A static Holstein distortion of the Hubbard model on the chain at n = 1

Spin-½ electrons move on an infinite one-dimensional lattice with sites A and B in each cell. Each cell's bonds, with the far end's cell offset in brackets, are A–B, B–A(1). Each site has two bonds.

  H = −Σ_bonds t T_ij + Σ_sites (U/2) q_i²,

with T_ij = Σ_σ (c†_iσ c_jσ + h.c.) and q_i = n_i − 1. Here t = 1 and U = 6. There is n = 1 electron per site, and e is the ground-state energy per site. A static distortion adds u n_i to H on A, and subtracts it on B, at an elastic cost Ku² per site, with |u| ≤ 4. For which K does the minimum of Φ = e(u) + Ku² provably lie at u ≠ 0, and where?

Bounds on e, Φ and |u| are rounded outwards (lower ones down, upper ones up), and the limits on K down. Gaps come from the printed numbers.

Lower bounds come from Anderson's argument. In a symmetry-averaged state equivalent terms have equal means, so one cell of H − μ Σ q_i has the same mean as any cluster operator h with the same total coefficient for each type of term. That mean is at least the lowest level of h over all particle numbers. All sites are equivalent. At u ≠ 0 only the symmetries that keep the distortion count, so some types split. The coefficients are optimized on the sites A0 B0 A1 B1, and then on A0 B0 A1 B1 A2 B2 A3, there with T_ij and S_i·S_j allowed on further pairs (S_i the spin at i), in 2 s a point. Sites are named by position, so B1 is site B of cell 1. Upper bounds are from matrix-product states of bond dimension up to 56. The gap between the two is given relative to the energy 0.4200 that the undistorted trial state gains over uncorrelated sites, filled at random so as to minimize just the on-site terms. These have energy 0.

At u = 0, with sites numbered from 1 as listed, the coefficients on four sites round to
  h = −(T_12 + T_34)/2 − T_23 + 0.38(q_1² + q_4²)/2 + 5.62(q_2² + q_3²)/2.
With 0, 1, 2, … electrons the lowest levels are about 6.00, 2.12, −0.45, −0.75, −0.983, −0.75, −0.45, 2.12, 6.00. The proved minimum gives e ≥ −0.9832/2 = −0.4916.

At u = 2, the coefficients on four sites, at μ = 0, round to
  h = −0.5 T_12 − T_23 − 0.5 T_34 + 0.28 q_1² + 2.72 q_3² + 2.71 q_2² + 0.29 q_4² + 0.16 q_1 + 1.84 q_3 − 1.83 q_2 − 0.17 q_4.
The levels are about 6.00, 1.15, −0.64, −1.14, −1.379, −1.14, −0.66, 1.13, 6.00. The proved minimum gives e ≥ −1.3794/2 = −0.6897.

The table's other lower bounds, including all those on 7 sites, come from separate certificates that are not shown. Unless stated otherwise, what follows uses the better lower bound in each row.
u | lower bound, 4 sites | lower bound, 7 sites | upper bound | gap
0 | −0.4916 | −0.4308 | −0.4200 | 2.6%
0.25 | −0.4941 | −0.4330 | – | –
0.5 | −0.5018 | −0.4393 | −0.4279 | 2.7%
1 | −0.5339 | −0.4660 | −0.4529 | 3.1%
1.5 | −0.5934 | −0.5167 | −0.4999 | 4.0%
2 | −0.6897 | −0.6039 | −0.5797 | 5.8%
2.5 | −0.8353 | −0.7487 | −0.7284 | 4.8%
3 | −1.0414 | −0.9689 | −0.9603 | 2.0%
4 | −1.6409 | −1.6066 | – | –

The lattice distorts if some trial state has Φ below the lower bound at u = 0:
  u = 0.5: −0.4279 is too high
  u = 1: (−0.4308 + 0.4529)/1² proves it for K < 0.022
  u = 1.5: (−0.4308 + 0.4999)/1.5² proves it for K < 0.030
  u = 2: (−0.4308 + 0.5797)/2² proves it for K < 0.037
  u = 2.5: (−0.4308 + 0.7284)/2.5² proves it for K < 0.047
  u = 3: (−0.4308 + 0.9603)/3² proves it for K < 0.058
So u ≠ 0 for every K < 0.058. The bound from four sites would reach K < 0.052. If the trial energy at u = 0 were exact, the limit would be 0.060.

A symmetry reverses u, and e is concave in u since H is linear in it. So between grid points e lies above the chords of the lower bounds. At K = 0.047 the best trial state has Φ ≤ −0.9603 + 0.047 × 3² ≤ −0.5373.
range of u | slope of the chord | Φ is at least | verdict
0 to 0.25 | −0.0088 | −0.4313 | excluded
0.25 to 0.5 | −0.0252 | −0.4301 | excluded
0.5 to 1 | −0.0534 | −0.4278 | excluded
1 to 1.5 | −0.1014 | −0.4193 | excluded
1.5 to 2 | −0.1744 | −0.4169 | excluded
2 to 2.5 | −0.2896 | −0.4550 | excluded
2.5 to 3 | −0.4404 | −0.5459 | possible
3 to 4 | −0.6377 | −0.8546 | possible
Solving for the crossings, and rounding outwards, leaves 2.94 ≤ |u| ≤ 4.

At K = 0.032, u = 3 gives Φ ≤ −0.6723, which leaves 2.96 ≤ |u| ≤ 4. At K = 0.09, u = 0 gives Φ ≤ −0.4200, which leaves |u| ≤ 0.45. At K = 0.3, u = 0 gives Φ ≤ −0.4200, which leaves |u| ≤ 0.21.